The scattering parameter of the potential e^(−r)/√r in two dimensions, |m| = 1, bounded by its Born series

In the continuum in two dimensions, H = −∇² + g v(r) (ħ = 1, mass ½), with v(r) = e^(−r)/√r. At zero energy and |m| = 1 the radial function R approaches r − a/r. How tightly do N Born terms confine a at g = −4.2 and g = 30, and what changes with |m| = 2?

Bounds are rounded outwards (lower ones down, upper ones up), as is the limit on the eigenvalues x, but coefficients in formulas go to the nearest. Percentages, except shares of μ, come from the printed numbers.

In the Born series a = m₀g − m₁g² + m₂g³ − …, each order inserts v and the zero-energy Green function min(r, s)/(2 max(r, s)) once more. Piecewise Taylor polynomials enclose these nested integrals in 0.5 s:

m₀ = ∫ r³ v dr/2 = 15√π/16 ≈ 1.661675
m₁ ≈ 0.2363108, m₂ ≈ 0.04580135, m₃ ≈ 0.009541745, m₄ ≈ 0.002030950, m₅ ≈ 0.0004353320, m₆ ≈ 0.00009353739

These are moments of a positive measure μ on the eigenvalues x of the Birman–Schwinger kernel K = √v (−∇²)⁻¹ √v, and a = ∫ g dμ/(1 + gx). Here Tr K = √π/4 ≈ 0.44311 and Tr K³ ≈ 0.010488, which exceeds each x³, so 0 < x < 1/4.5. For g > −4.5, Jensen's inequality for dμ shows that 1.66168g/(1 + 0.142212g) is below a for repulsion and above it for attraction. For x dμ it gives a ≤ 1.66168g − 0.236311g²/(1 + 0.193818g). For (1 − 4.5x)dμ, whose mean is (m₁ − 4.5m₂)/(m₀ − 4.5m₁) ≈ 0.0504861, it gives a ≥ 0.774155g/(1 + 0.0504861g) + 0.887520g/(1 + 2g/9). With m₀m₂ − m₁² ≈ 0.020264, m₀m₃ − m₁m₂ ≈ 0.0050319 and m₁m₃ − m₂² ≈ 0.00015705, the two-point Gauss rule sharpens the first formula to (1.66168g + 0.176310g²)/(1 + 0.248316g + 0.00775027g²). Decimals are shown rounded, while these formulas, the Born sums and the bounds use unrounded ones. The tables use such rules for N moments, fixing nodes at the ends of the range as needed (Radau, Lobatto), and gaps are relative to a as found by direct integration.

At g = −4.2 the sector has no bound state, since 4.2 < 4.5:
N | Born sum | lower | upper | gap
1 | −6.979 | −104.7 | −6.9 | 218%
2 | −11.15 | −69.6 | −17.3 | 116%
3 | −14.54 | −60.1 | −29.3 | 69%
4 | −17.51 | −57.2 | −41.2 | 36%
5 | −20.16 | −53.8 | −44.35 | 21%
6 | −22.55 | −48.8 | −44.868 | 8.8%
7 | −24.71 | −45.39 | −44.9072 | 1.1%
Direct integration (uncertified) gives −44.9104, so the four-term sum misses by 61% and the Gauss rule by 8.3%.

At g = 30 the series diverges, its radius being below m₀/m₁ ≈ 7.032:
N | Born sum | lower | upper | gap
1 | 49.85 | 6.5 | 49.9 | 302%
2 | −162.8 | 9.4 | 22.2 | 89%
3 | 1074 | 12.7 | 18.7 | 42%
4 | −6655 | 13.51 | 16.0 | 17%
5 | 42700 | 13.82 | 14.80 | 6.8%
6 | −274700 | 14.311 | 14.69 | 2.6%
7 | 1771000 | 14.329 | 14.414 | 0.59%
Direct integration (uncertified) gives 14.390, so the upper bound has 65% of the slack at N = 4.

With |m| = 2, R approaches r² − a/r²:
m₀ = ∫ r⁵ v dr/4 = 945√π/128 ≈ 13.08569
m₁ ≈ 0.2742237, m₂ ≈ 0.01279169, m₃ ≈ 0.0007585703
Now Tr K = √π/8 ≈ 0.22156 and Tr K² ≈ 0.0074947, so 0 < x < 1/11.5. For g > −11.5, 11.6463g/(1 + 0.0127988g) + 1.43940g/(1 + 2g/23) ≤ a ≤ 13.0857g − 0.274224g²/(1 + 0.0466469g). At g = −4.2 that is −61.22 ≤ a ≤ −60.975, around the integrated −61.0717, a gap of 0.40% instead of 69%. The Gauss rule (13.0857g + 0.636859g²)/(1 + 0.0696243g + 0.000481514g²) gives a ≤ −61.0633. Numerically, the largest x is 1/14.12 instead of 1/4.648, and its share of μ 14% instead of 57%.